Raising a lower bound one operator at a time: 4 electrons in 4 orbitals of CrO₄²⁻ with its Cr–O5 bond stretched to 2.90 Å

CrO₄²⁻, tetrahedral at the metal, with its Cr–O5 bond stretched from 1.65 to 2.90 Å. We keep 4 electrons in 4 delocalized RHF/def2-SVP orbitals, named by their main parts, and freeze the other 54. Filled in the mean field: 1 = d(Cr) − p(O4), 2 = d(Cr) + p(O4). Empty: 3 = py(O5), 4 = d′(Cr).

Let a_p and b_p remove an up and a down electron from orbital p, and E_pq = a_p†a_q + b_p†b_q. Then H = Σ h_pq E_pq + ½ Σ (pq|rs) (E_pq E_rs − δ_qr E_ps) is defined by these rounded integrals, with h_pq = h_qp and (pq|rs) = (qp|rs) = (rs|pq). Any others are set to zero. That can drop small repulsion integrals, apart from their mean field, which we add to h. With that and the rounding, this H is only a model of the active space. Energies are in millihartree.
h11 = −1388, h22 = −1209, h33 = −529, h44 = −1263, h12 = 9, h13 = −152, h14 = 34, h23 = −177, h24 = −69, h34 = 23
(11|11) = 544, (11|22) = 431, (11|33) = 254, (11|44) = 549, (22|22) = 465, (22|33) = 240, (22|44) = 407, (33|33) = 623, (33|44) = 239, (44|44) = 633
(12|12) = 128, (13|13) = 52, (14|14) = 29, (23|23) = 52, (24|24) = 51, (34|34) = 4
(11|12) = 56, (11|13) = 91, (11|14) = −21, (11|23) = 78, (11|24) = 31, (11|34) = −8, (22|12) = −65, (22|13) = 24, (22|14) = 28, (22|23) = 65, (22|24) = −33, (22|34) = −13, (33|12) = 56, (33|13) = −63, (33|14) = −9, (33|23) = −102, (33|24) = 16, (44|12) = 88, (44|13) = 107, (44|14) = −37, (44|23) = 81, (44|24) = 67
(12|13) = 43, (12|14) = −40, (12|23) = −13, (12|24) = 70, (12|34) = 11, (13|14) = −17, (13|23) = 38, (13|24) = 27, (13|34) = 2, (14|23) = 4, (14|24) = −20, (23|24) = −3, (23|34) = −3, (24|34) = 9

E₀ is the lowest energy of this finite-basis H for N↑ = 2 up and N↓ = 2 down electrons. Write u_p = a_p†a_p and d_p = b_p†b_p for the occupations. ⟨H⟩ is linear in the moments, the expectation values of normal-ordered products, which make up the reduced density matrices (RDMs). As H is real, we can take the state to be real, so that a product and its adjoint have the same moment. We also average every state over exchanging up and down, so that ⟨d1⟩ = ⟨u1⟩ and so on. Minimizing ⟨H⟩ over all values of the moments that meet a chosen set of necessary conditions is a semidefinite program, and gives a lower bound (the variational 2-RDM method, or bootstrap).

The N-representability conditions that we impose are:
- Sum rules: ⟨(N↑ − 2)X⟩ = ⟨(N↓ − 2)X⟩ = 0, where X is 1, a_p†a_q or b_p†b_q.
- Box bounds: a product of occupations has a moment between 0 and 1, and any other moment is within ±0.5.
- ⟨A†A⟩ ≥ 0 for each single operator A that is a product of one or two creators or annihilators.
- The square O†O has ⟨O†O⟩ ≥ 0 for every real combination O of the operators in a chosen basis, so that their moment matrix ⟨A†B⟩ is positive semidefinite. It has a block for each way of changing N↑ and N↓, up to exchanging them: a†a (with b†b and 1), a†b, aa, ba, a†a†, a†b†, a and a†. Complete blocks give the P (pair), Q (hole pair) and G (particle–hole) conditions.

This H is small enough to diagonalize, so we do that first. To make a trial state, we take the main kets of the exact lowest state, and optimize and round their amplitudes. This trial state, which we don't normalize, gives an upper bound. In its kets, pq creates the singlet pair a_p†b_q† + a_q†b_p†, and pp creates a_p†b_p†.
ψ = 100|11 22⟩ − 14|11 23⟩ + 13|11 24⟩ − 12|13 22⟩ − 11|11 33⟩ − 11|13 24⟩ − 9|11 44⟩ + 8|12 33⟩ − 8|22 33⟩ − 8|22 44⟩ + 6|22 34⟩ − 4|11 34⟩ + 4|13 44⟩ − 4|24 33⟩ + 3|14 33⟩ + 3|33 44⟩ + 2|23 44⟩
Its energy is U ≈ −2752.326, and its correlation energy, counted from its first ket, is 35. The orbitals hold 1.88, 1.84, 0.17 and 0.11 electrons. By the gap we mean U minus the lower bound, and by a gain or loss a rise or fall of the lower bound. We also solve with complete blocks beforehand, and use that bound and E₀ to judge our progress and decide when to stop.

We start with the operators that come nearest to annihilating ψ, those whose ⟨A†A⟩ in ψ is under 0.7 times its average over all states with this number and spin:
Block a†a: all but the constant, u1, u2, a3†a1, a3†a2, a4†a1, a4†a2, d1, d2, b3†b1, b3†b2, b4†b1 and b4†b2
Block a†b: all but a3†b1, a3†b2, a4†b1 and a4†b2
Block aa: all but a2a1
Block ba: all but b1a1, b2a1, b1a2 and b2a2
Block a†a†: all but a3†a4†
Block a†b†: all but a3†b3†, a3†b4†, a4†b3† and a4†b4†
Block a: a3, a4
Block a†: a1†, a2†
The bound is then −3194.

At each step we look for single operators or small groups that would rule out the current minimizer, and shortlist them, mainly by cheap estimates that use ψ. We try each candidate by solving again, and keep the one that raises the bound most per operator. Those that we show or work through are picked afterwards: the winner, and a sample that favours large gains and violations. Choices are made before rounding, and ties or very near ties are broken arbitrarily. Gains, losses and computed bounds follow from the rounded gaps, so a very small gain or loss shows as zero. Moments, matrix entries, weights and other diagnostics are each rounded from unrounded values, so they can disagree in the last digits, or show as zero when small. Numbers are computed in floating point unless they are called proved. Proved bounds are rounded outwards, and the windows between them come from the printed numbers, as do percentages. By the minimizer we mean the optimal moments, taken near their analytic centre if they aren't unique.

The dual solution is a certificate: it writes ⟨H⟩ as the bound plus nonnegative terms, such as weighted squares. A term's slack is its value in ψ, so the slacks add up to the gap and show where the bound, or ψ, falls short. In a tight certificate, an operator's square can therefore have a large weight only if the operator nearly annihilates ψ. A certificate's split into squares isn't unique, so squares that we quote in different places can come from different splits.

Step 1. The gap is 442. We try 29 candidates, and show 8.
Terms with most slack, taking at most one from each block: 152(0.5 + ⟨a1†b2†b3a3⟩) has 66; 108(0.5 + ⟨a1†b2†b4a3⟩) has 45; 104(0.5 + ⟨a1†b1†b3a3⟩) has 44.
(a) The minimizer has ⟨a1†a2†a4a3⟩ = −0.5 (−0.08 in ψ; coefficient 92 in ⟨H⟩, counting every term with this moment), ⟨u2⟩ = 0.43 (0.92 in ψ), ⟨u1u3⟩ = 0.32 (0.03 in ψ), ⟨u3⟩ = 0.55 and ⟨u2u4⟩ = 0.22. For O = a1†a3 + a4†a2,
⟨O†O⟩ = [⟨u3⟩ − ⟨u1u3⟩] + [⟨u2⟩ − ⟨u2u4⟩] + 2⟨a1†a2†a4a3⟩ = 0.23 + 0.21 − 1.00 = −0.56, against 0.80 in ψ.
Adding a4†a2 would constrain ⟨a1†b2†b4a3⟩, ⟨a2†b2†b4a4⟩, ⟨a1†b2†b4a4⟩, ⟨a1†a2†a4a3⟩ and 2 more, whose box-bound terms have slack 45 + 42 + 39 + 39 + 8 = 173. It gains 164.
(b) The minimizer has ⟨a1†b1†b3a3⟩ = −0.5 (−0.08 in ψ; coefficient 104 in ⟨H⟩), ⟨u1⟩ = 0.55, ⟨u4⟩ = 0.47 and ⟨a1†b4†b2a3⟩ = −0.04. For O = a3†a1 + 0.7 a2†a4 + 0.7 b1†b3,
⟨O†O⟩ = [⟨u1⟩ − ⟨u1u3⟩] + 0.49[⟨u4⟩ − ⟨u2u4⟩] + 0.49[⟨u3⟩ − ⟨u1u3⟩] + 1.4⟨a1†a2†a4a3⟩ + 1.4⟨a1†b1†b3a3⟩ + 0.98⟨a1†b4†b2a3⟩ = 0.23 + 0.12 + 0.11 − 0.70 − 0.70 − 0.04 = −0.98, against 0.74 in ψ.
Adding a3†a1 would constrain ⟨a1†b2†b3a3⟩, ⟨a1†b2†b4a3⟩, ⟨a1†b1†b3a3⟩, ⟨a1†a2†a4a3⟩ and ⟨a1†b1†b4a3⟩, whose box-bound terms have slack 66 + 45 + 44 + 39 + 31 = 225. It gains 191.
(c) The minimizer has ⟨a1†b2†b3a3⟩ = −0.5 (−0.07 in ψ; coefficient 152 in ⟨H⟩), ⟨u1d2⟩ = 0.22 (0.88 in ψ), ⟨a1†b2†b3a4⟩ = −0.5 (0.00 in ψ; coefficient 16 in ⟨H⟩), ⟨u3d3⟩ = 0.09, ⟨u3d4⟩ = 0.32 and ⟨d3a3†a4⟩ = 0.01. For O = b1a2 + 0.8 b3a3 + 0.6 b4a3,
⟨O†O⟩ = ⟨u1d2⟩ + 0.64⟨u3d3⟩ + 0.36⟨u3d4⟩ + 1.6⟨a1†b2†b3a3⟩ + 1.2⟨a1†b2†b3a4⟩ + 0.96⟨d3a3†a4⟩ = 0.22 + 0.06 + 0.12 − 0.80 − 0.60 + 0.01 = −0.99, against 0.80 in ψ.
Adding b1a2 would constrain ⟨a1†b2†b3a3⟩, ⟨a1†b2†b4a3⟩, ⟨a1†b2†b4a4⟩, ⟨a1†b2†b3a4⟩ and ⟨d1a2†a3⟩, whose box-bound terms have slack 66 + 45 + 39 + 8 + 2 = 160. It gains 130.
Gains from other candidates: d1 → 10; b3†b1 → 191; b4†b1 → 104; a3†b1 → 125; a3†b3† → 145.
We keep a3†a1, which moves an electron from d(Cr) − p(O4) to py(O5).

Step 2. The gap is 250.8. We try 31 candidates, and show 10.
Terms with most slack: the square of a3†a1 + 0.77 b2†b3 + 0.53 b2†b4 + 0.52 b1†b3 + … with weight 100 has 60; 102(0.5 + ⟨a2†b2†b4a4⟩) has 42; 104(0.5 + ⟨a2†b2†b3a3⟩) has 42.
(a) The minimizer has ⟨a1†b2†b4a4⟩ = 0.5 (0.01 in ψ; coefficient −80 in ⟨H⟩), ⟨a2†b2†b4a4⟩ = −0.5 (−0.08 in ψ; coefficient 102 in ⟨H⟩), ⟨u2⟩ = 0.63 (0.92 in ψ), ⟨u4⟩ = 0.28, ⟨u1u4⟩ = 0.05, ⟨u2u4⟩ = 0.09 and ⟨u4a1†a2⟩ = −0.03. For O = b4†b2 − 0.9 a1†a4 + 0.9 a2†a4,
⟨O†O⟩ = [⟨u2⟩ − ⟨u2u4⟩] + 0.81[⟨u4⟩ − ⟨u1u4⟩] + 0.81[⟨u4⟩ − ⟨u2u4⟩] − 1.8⟨a1†b2†b4a4⟩ + 1.8⟨a2†b2†b4a4⟩ + 1.62⟨u4a1†a2⟩ = 0.54 + 0.19 + 0.15 − 0.90 − 0.90 − 0.05 = −0.97, against 0.81 in ψ.
Adding b4†b2 would constrain ⟨a2†b2†b4a4⟩, ⟨a1†b2†b4a4⟩ and ⟨a2†b2†b4a3⟩, whose box-bound terms have slack 42 + 39 + 6 = 87. It gains 85.1.
(b) The minimizer has ⟨a1†b1†b4a4⟩ = −0.5 (−0.07 in ψ; coefficient 58 in ⟨H⟩), ⟨u2d2⟩ = 0.36 (0.86 in ψ), ⟨u1⟩ = 0.73, ⟨u1d1⟩ = 0.56, ⟨u4d4⟩ = 0.08 and ⟨a1†b1†b2a2⟩ = −0.07. For O = a1†b1† + a2†b2† + a4†b4†,
⟨O†O⟩ = [1 − 2⟨u1⟩ + ⟨u1d1⟩] + [1 − 2⟨u2⟩ + ⟨u2d2⟩] + [1 − 2⟨u4⟩ + ⟨u4d4⟩] + 2⟨a1†b1†b2a2⟩ + 2⟨a1†b1†b4a4⟩ + 2⟨a2†b2†b4a4⟩ = 0.10 + 0.10 + 0.52 − 0.14 − 1.00 − 1.00 = −1.42, against 0.65 in ψ.
Adding a4†b4† would constrain ⟨a2†b2†b4a4⟩, ⟨a1†b2†b4a4⟩ and ⟨a1†b1†b4a4⟩, whose box-bound terms have slack 42 + 39 + 25 = 106. It gains 96.8.
Gains from other candidates: a4†a1 → 55.7; a4†a2 → 86.5; b3†b1 → 1.8; b3†b2, b4†b1 and b4†b2 → 149.2; a4†b2 → 80.3; b2a1 → 59.1; b1a2 → 59.1; b2a2 → 86.0.
We keep a4†b4†, which puts a pair into d′(Cr).

In tables, O combines the new operators, and perhaps some already in the basis, so that its square has a negative average at the minimizer.

Step 3. The gap is 154.0. We try 25 candidates, and show 8.
Slack in each block or other part of the certificate, leaving out any that rounds to zero: box bounds 57, a†a 68, a†b 5, aa 2, ba 3, a†a† 3, a†b† 16.
The off-diagonal moments that lower the minimizer's energy most, relative to ψ, are ⟨d1a1†a3⟩ = −0.27 (−0.11 in ψ; coefficient 364 in ⟨H⟩), ⟨a2†a4⟩ = 0.32 (0.12 in ψ; coefficient −276 in ⟨H⟩) and ⟨d1a2†a3⟩ = −0.28 (−0.11 in ψ; coefficient 312 in ⟨H⟩).
The minimizer has ⟨a1†b2†b3a4⟩ = −0.5 (0.00 in ψ; coefficient 16 in ⟨H⟩), ⟨u1⟩ = 0.73 (0.94 in ψ), ⟨u3⟩ = 0.37, ⟨u1u2⟩ = 0.51, ⟨u1u4⟩ = 0.03, ⟨u2u3⟩ = 0.04, ⟨u1a2†a4⟩ = 0.29 and ⟨a1†b2†b3a2⟩ = −0.02. For O = a2†a3 + 0.9 b4†b1 + 0.8 b2†b1,
⟨O†O⟩ = [⟨u3⟩ − ⟨u2u3⟩] + 0.81[⟨u1⟩ − ⟨u1u4⟩] + 0.64[⟨u1⟩ − ⟨u1u2⟩] + 1.8⟨a1†b2†b3a4⟩ + 1.6⟨a1†b2†b3a2⟩ − 1.44⟨u1a2†a4⟩ = 0.33 + 0.57 + 0.14 − 0.90 − 0.03 − 0.42 = −0.31, against 0.65 in ψ.
Adding b4†b1 gains 13.9.
Other candidates:
add | O | ⟨O†O⟩ | in ψ | gain
1 | a2†a4 − 0.8 a1†a3 + 0.7 u3 − 0.7 b2†b3 + 0.7 d3 − 1 | −0.61 | 0.46 | 22.6
a3†a2 | a3†a2 + 0.8 b1†b4 − 0.8 b2†b4 + 0.7 b2†b3 | −1.4 | 0.87 | 71.5
b3†b2 | b3†b2 + 0.8 a1†a4 − 0.8 a2†a4 + 0.7 a2†a3 | −1.4 | 0.87 | 64.4
a3†b2 | a3†b2 + 0.9 a2†b4 − 0.8 a2†b3 | −1.0 | 0.80 | 82.4
b1a2 | b1a2 + b4a3 + 0.9 b3a3 | −0.80 | 0.80 | 39.2
b2a2 | b2a2 + b3a3 − 0.8 b4a3 | −1.2 | 0.76 | 62.0
a3†b3† | a2†b2† + 0.9 a3†b3† | −0.51 | 0.56 | 73.3
We keep a3†b2, which moves an electron from d(Cr) + p(O4) to py(O5) and flips its spin.

If a square averages to −v at the minimizer, forcing it up to zero should raise the bound by about kv²/2, where k is its stiffness. A new operator often gains more than that, since it allows other squares too. One extra solve gives the stiffness of every square: 1/k = gᵀ(∇²Φ)⁻¹g, where g is the gradient of that average with respect to the independent moments, and Φ = −μ Σ log det is the interior-point solver's barrier, summed over the blocks and scalar inequalities, at the central path's point with μ = gap/200. These estimates can be a poor guide, so we leave them out at steps where box bounds account for much of the gap.

Step 4. The gap is 71.6. We try 28 candidates, and show 13.
(a) The minimizer has ⟨a1†b2†b3a4⟩ = −0.5 (0.00 in ψ; coefficient 16 in ⟨H⟩), ⟨u1d2⟩ = 0.58 (0.88 in ψ), ⟨u1⟩ = 0.75, ⟨u2⟩ = 0.70, ⟨u3⟩ = 0.27, ⟨u4⟩ = 0.28 and ⟨u3d4⟩ = 0.18. For O = a2†b1† + 0.6 a3†b4†,
⟨O†O⟩ = [1 − ⟨u1⟩ − ⟨u2⟩ + ⟨u1d2⟩] + 0.36[1 − ⟨u3⟩ − ⟨u4⟩ + ⟨u3d4⟩] + 1.2⟨a1†b2†b3a4⟩ = 0.13 + 0.23 − 0.60 = −0.24, against 0.33 in ψ.
Adding a3†b4† would give the enlarged matrix the lowest eigenvalue −0.28, whose eigenvector's square has stiffness 680, which suggests a gain of 27. It gains 10.7.
(b) The minimizer has ⟨u1d3⟩ = 0.24 (0.07 in ψ) and ⟨a1†b1†b4a3⟩ = 0.13 (0.04 in ψ; coefficient −68 in ⟨H⟩). For A = a1†b3, B = a2†b3, C = a1†b1 and D = a4†b1,
⟨A†A⟩ = ⟨u3⟩ − ⟨u1d3⟩ = 0.036
⟨A†B⟩ = −⟨d3a1†a2⟩ = 0.016, ⟨B†B⟩ = ⟨u3⟩ − ⟨u2d3⟩ = 0.20
⟨A†C⟩ = ⟨a1†a3⟩ − ⟨d1a1†a3⟩ = 0.052, ⟨B†C⟩ = −⟨a1†b2†b1a3⟩ = −0.05, ⟨C†C⟩ = ⟨u1⟩ − ⟨u1d1⟩ = 0.18
⟨A†D⟩ = −⟨a1†b1†b4a3⟩ = −0.135, ⟨B†D⟩ = −⟨a1†b2†b4a3⟩ = 0.18, ⟨C†D⟩ = −⟨d1a1†a4⟩ = −0.03, ⟨D†D⟩ = ⟨u1⟩ − ⟨u1d4⟩ = 0.63
So O = A − 0.4B − 0.3C + 0.3D has ⟨O†O⟩ = −0.034, against 0.046 in ψ.
Adding a4†b1 would give eigenvalue −0.061 and stiffness 1200, so we expect 2.2. It gains 2.9.
(c) For O = b3a4 + 0.7 b2a1,
⟨O†O⟩ = ⟨u3d4⟩ + 0.49⟨u1d2⟩ + 1.4⟨a1†b2†b3a4⟩ = 0.18 + 0.28 − 0.70 = −0.24, against 0.44 in ψ.
Adding b2a1 would give eigenvalue −0.29 and stiffness 400, so we expect 17. It gains 7.7.
Gains from other candidates: u2 → 0.4; a3†a2 and b3†b2 → 10.0; b3†b1 → 3.0; b3†b2 → 9.2; b4†b1 → 7.4; b4†b2 → 10.0; a3†b1 → 10.9; a4†b2 → 8.9; a3†b3† → 12.2; a4†b3† → 10.7.
We keep a3†b3†, which puts a pair into py(O5).

Step 5. The gap is 59.4. We try 28 candidates, and show 12.
Slack by part: box bounds 8, a†a 28, a†b 7, aa 2, ba 2, a†a† 1, a†b† 11.
Terms with most slack: the square of b2†b4 + 0.94 a2†a4 + 0.92 u4 − 0.87 d3 + … with weight 60 has 22; 16(0.5 + ⟨a1†b2†b3a4⟩) has 8.
(a) The minimizer has ⟨a1†b2†b3a4⟩ = −0.5 (0.00 in ψ; coefficient 16 in ⟨H⟩), ⟨u1d2⟩ = 0.70 and ⟨u3d4⟩ = 0.14. For O = b4a3 + 0.6 b1a2,
⟨O†O⟩ = ⟨u3d4⟩ + 0.36⟨u1d2⟩ + 1.2⟨a1†b2†b3a4⟩ = 0.14 + 0.25 − 0.60 = −0.21, against 0.33 in ψ.
Adding b1a2 would give eigenvalue −0.27 and stiffness 400, so we expect 15. It gains 10.6.
(b) The minimizer has ⟨a1†b2†b3a4⟩ = −0.5 (0.00 in ψ; coefficient 16 in ⟨H⟩). For A = a2†a3, B = b4†b1, C = a4†a1 and D = b3†b2,
⟨A†A⟩ = ⟨u3⟩ − ⟨u2u3⟩ = 0.18
⟨A†B⟩ = ⟨a1†b2†b3a4⟩ = −0.5, ⟨B†B⟩ = ⟨u1⟩ − ⟨u1u4⟩ = 0.77
⟨A†C⟩ = −⟨a1†a2†a4a3⟩ = 0.22, ⟨B†C⟩ = ⟨a1†b4†b1a4⟩ = −0.03, ⟨C†C⟩ = ⟨u1⟩ − ⟨u1u4⟩ = 0.77
⟨A†D⟩ = ⟨a2†b2†b3a3⟩ = −0.16, ⟨B†D⟩ = −⟨a1†a3†a4a2⟩ = −0.07, ⟨C†D⟩ = ⟨a1†b3†b2a4⟩ = −0.03, ⟨D†D⟩ = ⟨u2⟩ − ⟨u2u3⟩ = 0.75
So O = A + 0.5B − 0.2C + 0.2D has ⟨O†O⟩ = −0.22, against 0.27 in ψ.
Adding a4†a1, b3†b2 and b4†b1 would give eigenvalue −0.44 and stiffness 280, so we expect 27. They gain 13.8, and separately they gain 8.9, 11.3 and 10.3.
(c) The minimizer has ⟨u2⟩ = 0.77, ⟨u4⟩ = 0.21, ⟨u1u4⟩ = 0.05 and ⟨u2u3⟩ = 0.02. For O = a1†a4 + 0.6 b3†b2,
⟨O†O⟩ = [⟨u4⟩ − ⟨u1u4⟩] + 0.36[⟨u2⟩ − ⟨u2u3⟩] + 1.2⟨a1†b2†b3a4⟩ = 0.160 + 0.270 − 0.600 = −0.170, against 0.34 in ψ.
Adding b3†b2 would give eigenvalue −0.24 and stiffness 570, so we expect 16. It gains 11.3.
Gains from other candidates: a3†a2 → 10.2; b3†b1 → 6.4; b4†b1 → 10.3; b4†b2 → 8.2; a3†b1 → 8.3; a4†b2 → 8.3; a3†a4† → 1.7; a3†b4† → 9.9; a4†b3† → 9.9.
We keep b3†b2, which moves an electron from d(Cr) + p(O4) to py(O5).

Step 6. The gap is 48.1. We try 25 candidates, and show 10.
Off the diagonal, the energy is lowered most by ⟨d1a1†a3⟩ = −0.19 (−0.11 in ψ; coefficient 364 in ⟨H⟩), ⟨u4a1†a2⟩ = −0.03 (0.01 in ψ; coefficient 432 in ⟨H⟩), ⟨d1a1†a2⟩ = −0.09 (−0.02 in ψ; coefficient 224 in ⟨H⟩) and ⟨a2†a4⟩ = 0.17 (0.12 in ψ; coefficient −276 in ⟨H⟩).
add | lowest eigenvector of the enlarged matrix | eigenvalue −v | eigenvector's square in ψ | k | kv²/2 | gain
u1 | 0.4 a1†a3 + 0.4 u1 + 0.4 b1†b3 − 0.3 d3 + … | −0.091 | 0.068 | 830 | 3.4 | 6.7
a3†a2 | 0.4 a1†a4 − 0.4 b1†b4 − 0.3 a3†a2 − 0.3 a2†a4 + … | −0.041 | 0.068 | 820 | 0.7 | 0.7
a4†a2 | 0.5 b2†b4 + 0.4 b1†b3 + 0.4 a1†a3 + 0.3 a4†a2 + … | −0.056 | 0.068 | 1600 | 2.5 | 6.5
d1 | 0.4 a1†a3 + 0.4 d1 + 0.3 b1†b3 − 0.3 u3 + … | −0.094 | 0.067 | 870 | 3.8 | 7.5
d2 | 0.5 a2†a4 + 0.3 b2†b4 − 0.3 d2 + 0.3 b3†b4 + … | −0.036 | 0.046 | 770 | 0.5 | 0.8
a4†b2 | 0.6 a1†b3 − 0.4 a2†b2 − 0.4 a4†b2 − 0.3 a4†b3 + … | −0.082 | 0.059 | 510 | 1.7 | 2.4
a2a1 | 0.7 a4a1 + 0.5 a3a2 − 0.3 a2a1 − 0.2 a3a1 + … | −0.036 | 0.020 | 1000 | 0.6 | 0.9
b1a1 | 0.4 b1a1 − 0.4 b4a3 − 0.4 b3a4 + 0.3 b4a4 + … | −0.12 | 0.10 | 210 | 1.5 | 1.6
b1a2 | 0.4 b4a3 + 0.4 b3a2 − 0.4 b2a3 + 0.4 b1a2 + … | −0.041 | 0.056 | 660 | 0.6 | 1.7
a3†b4† | 0.5 a2†b1† + 0.4 a3†b2† + 0.4 a3†b4† − 0.3 a1†b1† + … | −0.077 | 0.068 | 780 | 2.3 | 5.1
We keep d1, which counts the down electrons in d(Cr) − p(O4).

Step 7. The gap is 40.6. We try 24 candidates, and show 7.
Slack by part: a†a 24.7, a†b 3.7, aa 1.0, ba 1.3, a†a† 1.0, a†b† 8.9.
Terms with most slack: the square of b2†b4 − d3 + 0.83 u4 − 0.81 b1†b4 + … with weight 76 has 20; the square of a2†b2† + 0.43 a1†b1† − 0.41 a1†b2† − 0.41 a2†b1† + … with weight 255 has 6.
add | eigenvector | −v | in ψ | k | kv²/2 | gain
1 | 0.4 d1 + 0.4 d4 + 0.3 a2†a4 − 0.4 + … | −0.033 | 0.025 | 10000 | 5.4 | 8.8
u2 | 0.4 u2 − 0.4 d1 − 0.4 b2†b4 − 0.3 d4 + … | −0.062 | 0.031 | 2400 | 4.6 | 9.1
d2 | 0.4 d2 − 0.4 a2†a4 − 0.4 d1 + 0.3 d3 + … | −0.059 | 0.034 | 2700 | 4.7 | 8.8
b4†b2 | 0.5 a2†a4 + 0.4 a1†a3 + 0.3 b1†b3 + 0.3 b4†b2 + … | −0.064 | 0.056 | 1300 | 2.7 | 4.8
a4†b1 | 0.6 a1†b3 − 0.4 a1†b4 + 0.3 a4†b3 + 0.2 a4†b1 + … | −0.024 | 0.035 | 1700 | 0.5 | 1.0
a4†b2 | 0.5 a2†b2 − 0.5 a1†b3 + 0.4 a4†b2 + 0.3 a4†b3 + … | −0.042 | 0.040 | 590 | 0.5 | 1.0
b2a2 | 0.6 b3a3 + 0.6 b4a4 + 0.4 b2a2 − 0.3 b4a2 + … | −0.063 | 0.042 | 810 | 1.6 | 2.6
We keep u2, which counts the up electrons in d(Cr) + p(O4). To see why u2 and d1 go together, note that u2|11 22⟩ = d1|11 22⟩. So this ket of ψ is annihilated by u2 − d1. Its square averages to 0.10 in ψ, against 0.92 for u2 alone. The new certificate has u2 in the square of b2†b4 − 0.91 b1†b4 + 0.75 d4 + 0.69 d1 − 0.63 u2 + …, with weight 71, and its cross terms with u2 supply −88 of the coefficient −132 of ⟨d2a2†a4⟩ in ⟨H⟩.

Step 8. The gap is 31.5. We try 25 candidates.
Off the diagonal, the energy is lowered most by ⟨a1†a3⟩ = −0.073 (−0.099 in ψ; coefficient −608 in ⟨H⟩), ⟨a2†a3⟩ = −0.075 (−0.095 in ψ; coefficient −708 in ⟨H⟩) and ⟨a2†b2†b4a4⟩ = −0.18 (−0.08 in ψ; coefficient 102 in ⟨H⟩).
As a check, we then solve for each operator not yet in block a†a, with these gains: the constant → 0.7; u1 → 0.7; a3†a2 → 1.8; a4†a1 → 1.2; a4†a2 → 6.0; d2 → 0.7; b3†b1 → 4.5; b4†b1 → 1.5; b4†b2 → 4.3.
And for each not yet in block a†b: a3†b1 → 1.6; a4†b1 → 0.4; a4†b2 → 0.5.
And for each not yet in block aa: a2a1 → 0.3.
And for each not yet in block ba: b1a1 → 1.5; b2a1 → 2.3; b1a2 → 2.3; b2a2 → 2.7.
And for each not yet in block a†a†: a3†a4† → 0.3.
And for each not yet in block a†b†: a3†b4† → 2.0; a4†b3† → 2.0.
The best of these is also the best of our candidates. We keep a4†a2, which moves an electron from d(Cr) + p(O4) to d′(Cr).

Step 9. The gap is 25.46. We try 24 candidates, and show 11.
(a) The minimizer has ⟨a1†b2†b3a3⟩ = −0.137 (−0.07 in ψ; coefficient 152 in ⟨H⟩), ⟨u3d3⟩ = 0.0198 (0.031 in ψ), ⟨u1d2⟩ = 0.83, ⟨u2d3⟩ = 0.054, ⟨d3a2†a3⟩ = 0.018 and ⟨a1†b2†b3a2⟩ = −0.010. For O = b3a3 − 0.3 b3a2 + 0.2 b2a1,
⟨O†O⟩ = ⟨u3d3⟩ + 0.09⟨u2d3⟩ + 0.04⟨u1d2⟩ − 0.6⟨d3a2†a3⟩ + 0.4⟨a1†b2†b3a3⟩ − 0.12⟨a1†b2†b3a2⟩ = 0.0198 + 0.0049 + 0.0332 − 0.0108 − 0.0548 + 0.0012 = −0.0065, against 0.029 in ψ.
Adding b2a1 would give eigenvalue −0.016 and stiffness 8600, so we expect 1.1. It gains 3.39.
(b) The minimizer has ⟨a1†b1†b4a4⟩ = −0.159 (−0.07 in ψ; coefficient 58 in ⟨H⟩), ⟨a1†b1†b3a3⟩ = −0.123 (−0.08 in ψ; coefficient 104 in ⟨H⟩), ⟨a3†b3†b4a4⟩ = −0.003 (0.013 in ψ; coefficient 8 in ⟨H⟩), ⟨u1d1⟩ = 0.86, ⟨u3d4⟩ = 0.08, ⟨u4d4⟩ = 0.044, ⟨d3a3†a4⟩ = 0.007, ⟨d4a3†a4⟩ = 0.000 and ⟨a1†b1†b4a3⟩ = 0.12. For O = b3a3 + 0.8 b4a4 − 0.4 b4a3 + 0.3 b1a1,
⟨O†O⟩ = ⟨u3d3⟩ + 0.64⟨u4d4⟩ + 0.16⟨u3d4⟩ + 0.09⟨u1d1⟩ + 1.6⟨a3†b3†b4a4⟩ − 0.8⟨d3a3†a4⟩ + 0.6⟨a1†b1†b3a3⟩ − 0.64⟨d4a3†a4⟩ + 0.48⟨a1†b1†b4a4⟩ − 0.24⟨a1†b1†b4a3⟩ = 0.138 (diagonal) − 0.189 (cross terms) = −0.051, against 0.050 in ψ.
Adding b1a1 would give eigenvalue −0.056 and stiffness 680, so we expect 1.1. It gains 2.10.
Gains from other candidates: a3†a2, a4†a1 and b4†b1 → 4.50; d2 → 1.07; b3†b1 → 2.46; b4†b2 → 0.95; a3†b1 → 2.30; b1a2 → 3.39; b2a2 → 2.88; a3†b4† → 1.31; a4†b3† → 1.31.
We keep b2a1, which takes a pair from d(Cr) − p(O4) and d(Cr) + p(O4). The new certificate has b2a1 in the square of b3a3 − 0.37 b3a2 − 0.22 b2a3 + 0.09 b2a1 + …, with weight 472, and its cross terms with b2a1 supply 81 of the coefficient 152 of ⟨a1†b2†b3a3⟩ in ⟨H⟩.

Step 10. The gap is 22.07. We try 20 candidates, and show 8.
Slack by part: a†a 12.7, a†b 1.6, aa 0.3, ba 2.8, a†a† 0.3, a†b† 4.4.
Off the diagonal, the energy is lowered most by ⟨a1†a3⟩ = −0.086 (−0.099 in ψ; coefficient −608 in ⟨H⟩), ⟨a2†b2†b3a3⟩ = −0.15 (−0.09 in ψ; coefficient 104 in ⟨H⟩) and ⟨a2†a3⟩ = −0.087 (−0.095 in ψ; coefficient −708 in ⟨H⟩).
add | eigenvector | −v | in ψ | k | kv²/2 | gain
a4†a1 | 0.6 b1†b4 − 0.4 b1†b3 + 0.3 a4†a3 + 0.2 a4†a1 + … | −0.033 | 0.029 | 1500 | 0.82 | 2.58
d2 | 0.5 d2 − 0.4 a2†a1 − 0.3 u2 + 0.3 b1†b4 + … | −0.011 | 0.013 | 3900 | 0.24 | 1.00
b3†b1 | 0.5 a1†a3 + 0.4 a2†a3 + 0.4 b2†b4 + 0.2 b3†b1 + … | −0.014 | 0.016 | 6000 | 0.59 | 1.80
a3†b1 | 0.6 a2†b3 − 0.5 a1†b4 + 0.5 a1†b3 − 0.2 a3†b1 + … | −0.021 | 0.015 | 1400 | 0.31 | 0.67
a3†b1, a4†b1 | 0.6 a1†b4 − 0.6 a1†b3 − 0.3 a2†b4 − 0.2 a4†b3 + … | −0.041 | 0.026 | 790 | 0.66 | 1.81
b1a1 | 0.6 b4a4 + 0.4 b3a3 − 0.3 b3a4 + 0.3 b1a1 + … | −0.052 | 0.024 | 670 | 0.91 | 2.17
a3†b4† | 0.7 a1†b1† + 0.4 a2†b2† − 0.4 a1†b2† − 0.2 a3†b4† + … | −0.020 | 0.018 | 2600 | 0.52 | 1.35
a4†b3† | 0.7 a1†b1† + 0.4 a2†b2† − 0.4 a2†b1† − 0.2 a4†b3† + … | −0.020 | 0.018 | 2600 | 0.52 | 1.35
We keep a4†a1, which moves an electron from d(Cr) − p(O4) to d′(Cr).

Step 11. The gap is 19.49. We try 22 candidates, and show 9.
add | eigenvector | −v | in ψ | k | kv²/2 | gain
1 | 0.4 a2†a1 + 0.3 u2 + 0.3 d1 − 0.6 + … | −0.0088 | 0.0071 | 10000 | 0.39 | 1.10
a3†a2 | 0.5 b1†b3 + 0.4 b2†b3 + 0.4 b1†b2 + 0.2 a3†a2 + … | −0.013 | 0.018 | 4500 | 0.38 | 0.88
b3†b1 | 0.5 a1†a3 + 0.5 b2†b4 + 0.4 a2†a3 + 0.2 b3†b1 + … | −0.018 | 0.016 | 4900 | 0.79 | 2.87
a4†b2 | 0.5 a2†b2 − 0.5 a1†b3 − 0.5 a2†b4 + 0.2 a4†b2 + … | −0.020 | 0.010 | 1700 | 0.34 | 0.63
b1a1 | 0.6 b3a3 + 0.5 b4a4 + 0.3 b1a4 + 0.2 b1a1 + … | −0.021 | 0.011 | 1900 | 0.42 | 1.25
b1a1, b2a2 | 0.7 b3a3 + 0.6 b4a4 + 0.2 b2a2 + 0.2 b1a1 + … | −0.057 | 0.014 | 1300 | 2.1 | 5.26
b1a2 | 0.9 b3a3 + 0.2 b4a3 + 0.2 b3a4 + 0.1 b1a2 + … | −0.0055 | 0.014 | 10000 | 0.15 | 0.69
b2a2 | 0.7 b3a3 + 0.6 b4a4 + 0.3 b2a2 − 0.2 b4a2 + … | −0.035 | 0.016 | 1800 | 1.1 | 2.60
a4†b3† | 0.5 a2†b2† − 0.5 a2†b1† − 0.4 a1†b2† − 0.2 a4†b3† + … | −0.012 | 0.0073 | 6300 | 0.45 | 0.87
We keep b3†b1, which moves an electron from d(Cr) − p(O4) to py(O5).

Step 12. The gap is 16.62. We try 21 candidates, and show 8.
(a) The minimizer has ⟨u4⟩ = 0.091 (0.056 in ψ) and ⟨u3⟩ = 0.103 (0.084 in ψ). For A = a1†a4†, B = a2†a3†, C = a1†a3† and D = a3†a4†,
⟨A†A⟩ = 1 − ⟨u1⟩ − ⟨u4⟩ + ⟨u1u4⟩ = 0.031
⟨A†B⟩ = ⟨a1†a4†a3a2⟩ = −0.0080, ⟨B†B⟩ = 1 − ⟨u2⟩ − ⟨u3⟩ + ⟨u2u3⟩ = 0.031
⟨A†C⟩ = −⟨a3†a4⟩ + ⟨u1a3†a4⟩ = 0.006, ⟨B†C⟩ = −⟨a1†a2⟩ + ⟨u3a1†a2⟩ = 0.004, ⟨C†C⟩ = 1 − ⟨u1⟩ − ⟨u3⟩ + ⟨u1u3⟩ = 0.013
⟨A†D⟩ = −⟨a1†a3⟩ + ⟨u4a1†a3⟩ = 0.107, ⟨B†D⟩ = ⟨a2†a4⟩ − ⟨u3a2†a4⟩ = 0.096, ⟨C†D⟩ = ⟨a1†a4⟩ − ⟨u3a1†a4⟩ = −0.035, ⟨D†D⟩ = 1 − ⟨u3⟩ − ⟨u4⟩ + ⟨u3u4⟩ = 0.85
So O = A + 0.9B − 0.8C − 0.3D has ⟨O†O⟩ = −0.022, against 0.023 in ψ.
Adding a3†a4† would give eigenvalue −0.012 and stiffness 7000, so we expect 0.50. It gains 1.02.
(b) The minimizer has ⟨a2†b2†b4a4⟩ = −0.146 (−0.08 in ψ; coefficient 102 in ⟨H⟩), ⟨a2†b2†b3a3⟩ = −0.140 (−0.09 in ψ; coefficient 104 in ⟨H⟩), ⟨a3†b3†b4a4⟩ = 0.003 (0.013 in ψ; coefficient 8 in ⟨H⟩), ⟨u2d2⟩ = 0.86, ⟨u3d3⟩ = 0.030 and ⟨u4d4⟩ = 0.023. For O = b4a4 + 0.8 b3a3 + 0.3 b2a2,
⟨O†O⟩ = ⟨u4d4⟩ + 0.64⟨u3d3⟩ + 0.09⟨u2d2⟩ + 1.6⟨a3†b3†b4a4⟩ + 0.6⟨a2†b2†b4a4⟩ + 0.48⟨a2†b2†b3a3⟩ = 0.023 + 0.019 + 0.077 + 0.005 − 0.088 − 0.067 = −0.031, against 0.040 in ψ.
Adding b2a2 would give eigenvalue −0.030 and stiffness 2400, so we expect 1.1. It gains 2.26.
Gains from other candidates: a3†a2 → 0.15; a3†b1 → 0.55; a2a1 → 1.02; b1a1 → 0.75; b1a1 and b2a2 → 4.08; a3†b4† → 1.59.
We keep b2a2, which takes a pair from d(Cr) + p(O4). Note that b3a3|11 33⟩ = b2a2|11 22⟩. These kets have amplitudes −11 and 100 in ψ, so they cancel in b3a3 + 0.11 b2a2. Its square averages to 0.021 in ψ, against 0.031 for b3a3 alone. The new certificate has b2a2 in the square of b3a3 − 0.31 b3a2 + 0.23 b4a4 + 0.11 b2a2 + …, with weight 230, and its cross terms with b2a2 supply 49 of the coefficient 104 of ⟨a2†b2†b3a3⟩ in ⟨H⟩.

Step 13. The gap is 14.36. We try 17 candidates, and show 8.
Terms with most slack: the square of b2†b4 + 0.9 d4 + 0.83 b1†b2 + 0.81 b1†b3 + … with weight 96 has 4.9; the square of b3a3 − 0.34 b3a2 − 0.19 b1a3 − 0.17 b3a1 + … with weight 443 has 1.4; the square of a2†b2† + 0.7 a1†b1† − 0.33 a1†b2† − 0.33 a2†b1† + … with weight 153 has 1.0.
Off the diagonal, the energy is lowered most by ⟨a2†b2†b4a4⟩ = −0.13 (−0.08 in ψ; coefficient 102 in ⟨H⟩), ⟨a1†b1†b3a3⟩ = −0.12 (−0.08 in ψ; coefficient 104 in ⟨H⟩), ⟨d1a1†a3⟩ = −0.127 (−0.115 in ψ; coefficient 364 in ⟨H⟩) and ⟨a1†b1†b4a3⟩ = 0.10 (0.04 in ψ; coefficient −68 in ⟨H⟩).
add | eigenvector | −v | in ψ | k | kv²/2 | gain
u1 | 0.5 u1 − 0.5 a2†a1 − 0.3 a4†a3 − 0.3 d1 + … | −0.016 | 0.012 | 2700 | 0.35 | 0.68
a3†b1 | 0.5 a2†b4 − 0.4 a1†b4 + 0.4 a1†b3 − 0.2 a3†b1 + … | −0.016 | 0.016 | 1500 | 0.19 | 0.36
a4†b2 | 0.5 a2†b2 − 0.5 a1†b3 − 0.4 a2†b4 + 0.2 a4†b2 + … | −0.022 | 0.011 | 1900 | 0.46 | 0.72
a2a1 | 0.6 a3a2 + 0.6 a4a1 + 0.5 a4a2 − 0.2 a2a1 + … | −0.011 | 0.0079 | 6400 | 0.39 | 0.65
b1a1 | 0.6 b4a4 + 0.6 b3a3 + 0.2 b1a1 + 0.2 b1a4 + … | −0.027 | 0.014 | 1800 | 0.66 | 1.82
a3†b4† | 0.5 a2†b2† − 0.4 a3†b2† − 0.4 a1†b2† − 0.2 a3†b4† + … | −0.018 | 0.010 | 5700 | 0.92 | 1.61
a3†b4†, a4†b3† | 0.4 a1†b2† + 0.4 a2†b1† − 0.4 a2†b2† − 0.3 a1†b1† + … | −0.032 | 0.012 | 1900 | 1.0 | 1.73
a4†b3† | 0.5 a2†b2† − 0.4 a2†b3† − 0.4 a2†b1† − 0.2 a4†b3† + … | −0.018 | 0.010 | 5700 | 0.92 | 1.61
We keep b1a1, which takes a pair from d(Cr) − p(O4).

Step 14. The gap is 12.54. We try 15 candidates, and show 7.
Slack by part: a†a 8.4, a†b 0.6, aa 0.1, ba 2.2, a†a† 0.1, a†b† 1.1.
add | eigenvector | −v | in ψ | k | kv²/2 | gain
u1 | 0.5 u1 − 0.5 a2†a1 − 0.4 a4†a3 − 0.2 d1 + … | −0.013 | 0.011 | 3500 | 0.30 | 0.69
b4†b2 | 0.5 a2†a4 + 0.4 b2†b4 − 0.3 a1†a4 + 0.1 b4†b2 + … | −0.0047 | 0.011 | 18000 | 0.20 | 0.47
a3†b1 | 0.6 a2†b4 − 0.5 a1†b4 − 0.3 a1†b2 − 0.2 a3†b1 + … | −0.013 | 0.014 | 2100 | 0.18 | 0.39
a4†b2 | 0.6 a1†b3 − 0.5 a2†b2 + 0.4 a2†b4 − 0.2 a4†b2 + … | −0.025 | 0.013 | 2200 | 0.69 | 0.93
a3†a4† | 0.6 a2†a3† + 0.6 a1†a4† − 0.4 a1†a3† − 0.2 a3†a4† + … | −0.0082 | 0.0081 | 7500 | 0.25 | 0.38
a3†b4† | 0.5 a1†b2† + 0.5 a3†b2† − 0.4 a2†b2† + 0.2 a3†b4† + … | −0.019 | 0.011 | 5600 | 1.0 | 1.76
a4†b3† | 0.5 a2†b1† + 0.5 a2†b3† − 0.4 a2†b2† + 0.2 a4†b3† + … | −0.019 | 0.011 | 5600 | 1.0 | 1.76
We keep a3†b4†, which puts a pair into py(O5) and d′(Cr). Note that a1†b2†|13 24⟩ = a3†b4†|11 22⟩. These kets have amplitudes −11 and 100 in ψ, so they cancel in a1†b2† + 0.11 a3†b4†. Its square averages to 0.012 in ψ, against 0.020 for a1†b2† alone.

Step 15. The gap is 10.78. We try 13 candidates, and show 8.
add | eigenvector | −v | in ψ | k | kv²/2 | gain
1 | 0.4 a2†a1 + 0.4 a4†a3 + 0.3 u2 − 0.5 + … | −0.0066 | 0.0064 | 17000 | 0.37 | 0.74
u1 | 0.5 a2†a1 − 0.5 u1 + 0.4 a4†a3 + 0.2 u2 + … | −0.013 | 0.011 | 5600 | 0.47 | 0.74
d2 | 0.5 a2†a1 − 0.4 d2 + 0.4 a4†a3 + 0.3 u2 + … | −0.011 | 0.0087 | 4700 | 0.28 | 0.74
b4†b1 | 0.4 d1 + 0.3 a1†a3 − 0.3 a4†a3 − 0.1 b4†b1 + … | −0.0040 | 0.011 | 25000 | 0.20 | 0.53
a3†b1 | 0.6 a2†b4 + 0.4 a2†b2 − 0.4 a1†b4 − 0.2 a3†b1 + … | −0.0065 | 0.012 | 1700 | 0.04 | 0.06
a4†b1 | 0.5 a1†b1 − 0.5 a1†b3 − 0.3 a4†b3 − 0.2 a4†b1 + … | −0.0089 | 0.0087 | 3400 | 0.13 | 0.15
a4†b2 | 0.5 a1†b3 − 0.4 a2†b2 + 0.3 a2†b3 − 0.2 a4†b2 + … | −0.018 | 0.014 | 1700 | 0.28 | 0.29
a2a1 | 0.7 a4a1 + 0.6 a3a2 + 0.3 a4a2 − 0.2 a2a1 + … | −0.0093 | 0.0092 | 8500 | 0.37 | 0.48
We keep the constant.

Step 16. The gap is 10.04. We try 11 candidates, and show 8.
Off the diagonal, the energy is lowered most by ⟨d1a1†a3⟩ = −0.129 (−0.115 in ψ; coefficient 364 in ⟨H⟩), ⟨d1a2†a3⟩ = −0.120 (−0.107 in ψ; coefficient 312 in ⟨H⟩), ⟨d2a1†a4⟩ = −0.054 (−0.021 in ψ; coefficient 112 in ⟨H⟩) and ⟨a2†b2†b4a4⟩ = −0.116 (−0.084 in ψ; coefficient 102 in ⟨H⟩).
add | eigenvector | −v | in ψ | k | kv²/2 | gain
b4†b1 | 0.4 a1†a3 + 0.4 d1 + 0.4 d4 − 0.1 b4†b1 + … | −0.0027 | 0.0071 | 54000 | 0.20 | 0.60
b4†b2 | 0.5 a1†a3 + 0.4 a2†a4 − 0.3 b3†b4 + 0.1 b4†b2 + … | −0.0027 | 0.0072 | 25000 | 0.09 | 0.35
a3†b1 | 0.6 a2†b4 + 0.4 a2†b2 − 0.4 a3†b3 − 0.1 a3†b1 + … | −0.0021 | 0.0075 | 3400 | 0.01 | 0.03
a4†b1 | 0.5 a1†b3 + 0.5 a3†b4 − 0.4 a1†b1 + 0.1 a4†b1 + … | −0.0042 | 0.0068 | 4500 | 0.04 | 0.06
a4†b2 | 0.5 a1†b3 − 0.4 a2†b2 + 0.4 a4†b4 − 0.2 a4†b2 + … | −0.011 | 0.013 | 2000 | 0.12 | 0.14
a2a1 | 0.7 a3a2 + 0.5 a4a1 + 0.4 a4a2 − 0.1 a2a1 + … | −0.0025 | 0.0047 | 18000 | 0.06 | 0.12
b1a2 | 0.8 b3a3 − 0.3 b4a1 − 0.3 b1a4 + 0.09 b1a2 + … | −0.0011 | 0.0031 | 40000 | 0.02 | 0.17
a3†a4† | 0.7 a1†a4† + 0.5 a2†a3† − 0.4 a1†a3† − 0.1 a3†a4† + … | −0.0025 | 0.0047 | 18000 | 0.06 | 0.12
We keep b4†b1, which moves an electron from d(Cr) − p(O4) to d′(Cr).

With 16 operators added, the bound is −2761.77 and the gap is 9.44. We stop here, because little is left to gain in this way.

To judge what completing one block would gain, we can add up kv²/2 over the negative eigenvectors that it would have at the last minimizer:
block | lowest eigenvalue | Σ kv²/2 | gain
a†a | −0.0041 | 0.07 | 0.24
a†b | −0.016 | 0.22 | 0.39
aa | −0.0010 | 0.01 | 0.04
ba | −0.0010 | 0.02 | 0.14
a†a† | −0.0010 | 0.01 | 0.04
a†b† | −0.0014 | 0.01 | 0.04
Completing every block, which gives all of P, Q and G, would leave a gap of 8.62. Adding the T1 and T2 conditions as well, ⟨O†O + OO†⟩ ≥ 0 for every cubic O, would leave 1.109.

To see which of the first 15 choices still matter, we take each out of the final basis in turn:
operators | gain when added | loss if removed now
a3†a1 | 191 | 1.92
a4†b4† | 96.8 | 2.06
a3†b2 | 82.4 | 0.09
a3†b3† | 12.2 | 0.25
b3†b2 | 11.3 | 1.17
d1 | 7.5 | 2.31
u2 | 9.1 | 0.65
a4†a2 | 6.0 | 3.98
b2a1 | 3.39 | 1.50
a4†a1 | 2.58 | 0.38
b3†b1 | 2.87 | 1.75
b2a2 | 2.26 | 2.64
b1a1 | 1.82 | 2.02
a3†b4† | 1.76 | 2.30
1 | 0.74 | 0.81

The sum-of-squares certificate for the conditions that we chose, rounded to rational numbers and verified in exact arithmetic, proves E₀ ≥ −2761.77. These are some of its main squares:
weight | operator | slack
532 | b3a3 − 0.34 b3a2 − 0.19 b1a3 − 0.15 b3a1 + … | 0.8
171 | a2†b2† − 0.61 a1†b2† − 0.55 a2†b1† + 0.54 a1†b1† + … | 0.9
114 | d1 + 0.9 d4 + 0.71 b2†b4 + 0.71 b1†b3 + … | 2.4
39 | a2†a3 + 0.81 a1†a3 − 0.75 d3 + 0.81 + … | 1.7
39 | a1†b2† + 0.82 a2†b1† + 0.46 a2†b4† + 0.41 a1†b3† + … | 0.5
22 | a2†a1 + 0.96 u2 + 0.84 a4†a3 − 0.97 + … | 0.9
Since a1†b2† puts an electron into the nearly full d(Cr) − p(O4), it nearly annihilates ψ, and its square averages to only 0.020 there.

With the trial state, we have proved −2761.77 ≤ E₀ ≤ −2752.32, a window of 9.45, or 27% of ψ's correlation energy. Our earlier diagonalization gave E₀ ≈ −2753.43, so the lower bound is off by 8.34 and the upper by 1.11.